Bounds on the spread of a 10a′ hole in ClPO

ClPO lies in the yz plane, with z pointing from P to O and Cl on the +y side. It has Cl–P = 2.11 Å, P–O = 1.48 Å and ∠ClPO = 110°. Ĥ is the Coulomb Hamiltonian of 18 electrons (22 more are frozen) in 11 orbitals: 10a′² 11a′² 12a′² 13a′² 14a′² 3a″² 4a″² 15a′² 16a′² of Hartree–Fock (RHF) in cc-pVDZ, and the lowest 2 of the 3 virtual combinations closest to the STO-3G space. Its rounded integrals define a finite-basis problem, not the continuum one. Energies are in eV, with totals counted from E(RHF) = −875.118 Eh. The Fock levels are 10a′ −37.38 (76% on O), 11a′ −30.37 (89% on Cl), 12a′ −21.00 (47% on P), 13a′ −16.75 (49% on O), 14a′ −15.82 (57% on O), 3a″ −15.01 (55% on O), 4a″ −12.95 (81% on Cl), 15a′ −12.92 (85% on Cl), 16a′ −11.76 (39% on Cl), 5a″ 2.52 (70% on P) and 17a′ 5.94 (65% on P). Percentages are uncertified weights of orbitals on atoms and, below, of vectors in excitations i → a of the RHF determinant (only the largest are listed).

ψ is the lowest of 642 ¹A′ states (in Cs). An electron is suddenly removed from 10a′. Bound the probability F(t) that the ion is left less than t above ψ, from k Lanczos steps on the normalized hole state. Their diagonal and off-diagonal elements a_k and b_k are fixed by its first 2k energy moments (ψ comes from an untimed, verified diagonalization). Bounds are rounded outwards. Widths are taken from the printed bounds; other table entries, intermediate steps and diagnostics use unrounded values.

The 10a′ spin orbital has occupation 0.9998, and its hole spreads over 2760 ²A′ states with mean a₁ = 37.973, against Koopmans' 37.38. The variance, b₁² = 6.566², is 25% 10a′ 3a″ → 5a″, 20% 10a′ 4a″ → 5a″ and 14% 10a′ 16a′ → 17a′. By Cantelli, F(30) ≤ 6.566²/(6.566² + 7.973²) ≈ 0.405 and F(54) ≥ 16.027²/(6.566² + 16.027²) ≈ 0.856.

With a₂ = 50.640 and b₂ = 13.033, the orthonormal polynomials at t = 42 are p₁ = 4.027/6.566 = 0.6133 and p₂ = (−8.640×0.6133 − 6.566)/13.033 = −0.9104. So a line at 42 can hold at most 1/(1 + 0.6133² + 0.9104²) ≈ 0.454. It does so when the Lanczos matrix is extended to 3×3 with the diagonal element 42 − 13.033×0.6133/(−0.9104) ≈ 50.8, which gives the rounded weights 0.5153 at 32.8, 0.4535 at 42 and 0.0312 at 64.6. By the Chebyshev–Markov–Stieltjes inequalities, its weight below t, without and with that line, encloses the true one: F(42) is in [0.515, 0.969]. No gap is needed.

The chain goes on with (a, b) = (58.3, 22.2), (61.7, 29.8), …, and 32 steps take 260 ms. The table bounds F(t), and its last row the most that any cell of a fine partition of the energy axis can hold:
t | k = 1 | k = 2 | k = 4 | k = 8 | k = 16 | k = 32
30 | [0, 0.405] | [0, 0.223] | [0, 0.176] | [0, 0.128] | [0.003, 0.100] | [0.014, 0.076]
34 | [0, 0.733] | [0, 0.696] | [0.001, 0.665] | [0.011, 0.585] | [0.041, 0.434] | [0.064, 0.335]
36 | [0, 0.918] | [0.004, 0.900] | [0.055, 0.846] | [0.091, 0.819] | [0.126, 0.791] | [0.200, 0.727]
38 | [0, 1] | [0.144, 0.940] | [0.228, 0.909] | [0.336, 0.874] | [0.497, 0.841] | [0.617, 0.818]
40 | [0.086, 1] | [0.356, 0.957] | [0.415, 0.937] | [0.553, 0.894] | [0.690, 0.856] | [0.757, 0.832]
42 | [0.273, 1] | [0.515, 0.969] | [0.557, 0.955] | [0.675, 0.911] | [0.758, 0.872] | [0.793, 0.850]
46 | [0.599, 1] | [0.692, 0.989] | [0.731, 0.978] | [0.783, 0.950] | [0.812, 0.921] | [0.833, 0.895]
54 | [0.856, 1] | [0.856, 1] | [0.888, 0.998] | [0.912, 0.995] | [0.936, 0.991] | [0.958, 0.985]
any one line | ≤ 1 | ≤ 0.90 | ≤ 0.80 | ≤ 0.74 | ≤ 0.67 | ≤ 0.53

Diagonalization (uncertified) finds the main lines 0.034 at 35.48 (5.2% 12a′ 3a″ 16a′ → 5a″ 17a′), 0.11 at 36.07 (14% 3a″² 4a″ → 5a″ 17a′), 0.046 at 36.37 (6.8% 12a′ 14a′ 15a′ → 5a″²) and 0.048 at 36.59 (4.9% 10a′ hole). The widest interval left, at t = 36, is 0.07 eV from the line at 36.07. By k = 32, at least 47% of the 10a′ hole is provably outside its strongest line.

For each hole, the same bounds on F at a window's two ends bound the weight in it:
hole | occupation | a₁ | b₁ | k | heaviest Ritz line | window | weight in it
10a′ | 1.000 | 37.97 | 6.57 | 32 | 0.510 at 36.41 | 34 to 38 | [0.282, 0.753]
11a′ | 0.999 | 30.25 | 4.56 | 32 | 0.485 at 28.17 | 26 to 30 | [0.438, 0.872]
12a′ | 0.996 | 21.20 | 5.50 | 32 | 0.367 at 17.82 | 16 to 20 | [0.521, 0.700]
13a′ | 0.996 | 17.16 | 5.44 | 32 | 0.430 at 14.93 | 13 to 17 | [0.727, 0.788]
14a′ | 0.996 | 16.20 | 5.46 | 32 | 0.776 at 13.85 | 12 to 16 | [0.794, 0.808]
3a″ | 0.977 | 15.73 | 5.25 | 32 | 0.828 at 13.72 | 12 to 16 | [0.829, 0.832]
4a″ | 0.992 | 13.12 | 4.50 | 32 | 0.919 at 11.90 | 10 to 14 | [0.919, 0.920]
15a′ | 0.998 | 13.00 | 4.36 | 32 | 0.904 at 11.77 | 10 to 14 | [0.905, 0.917]
16a′ | 0.990 | 11.91 | 4.70 | 32 | 0.924 at 10.77 | 9 to 13 | [0.927, 0.930]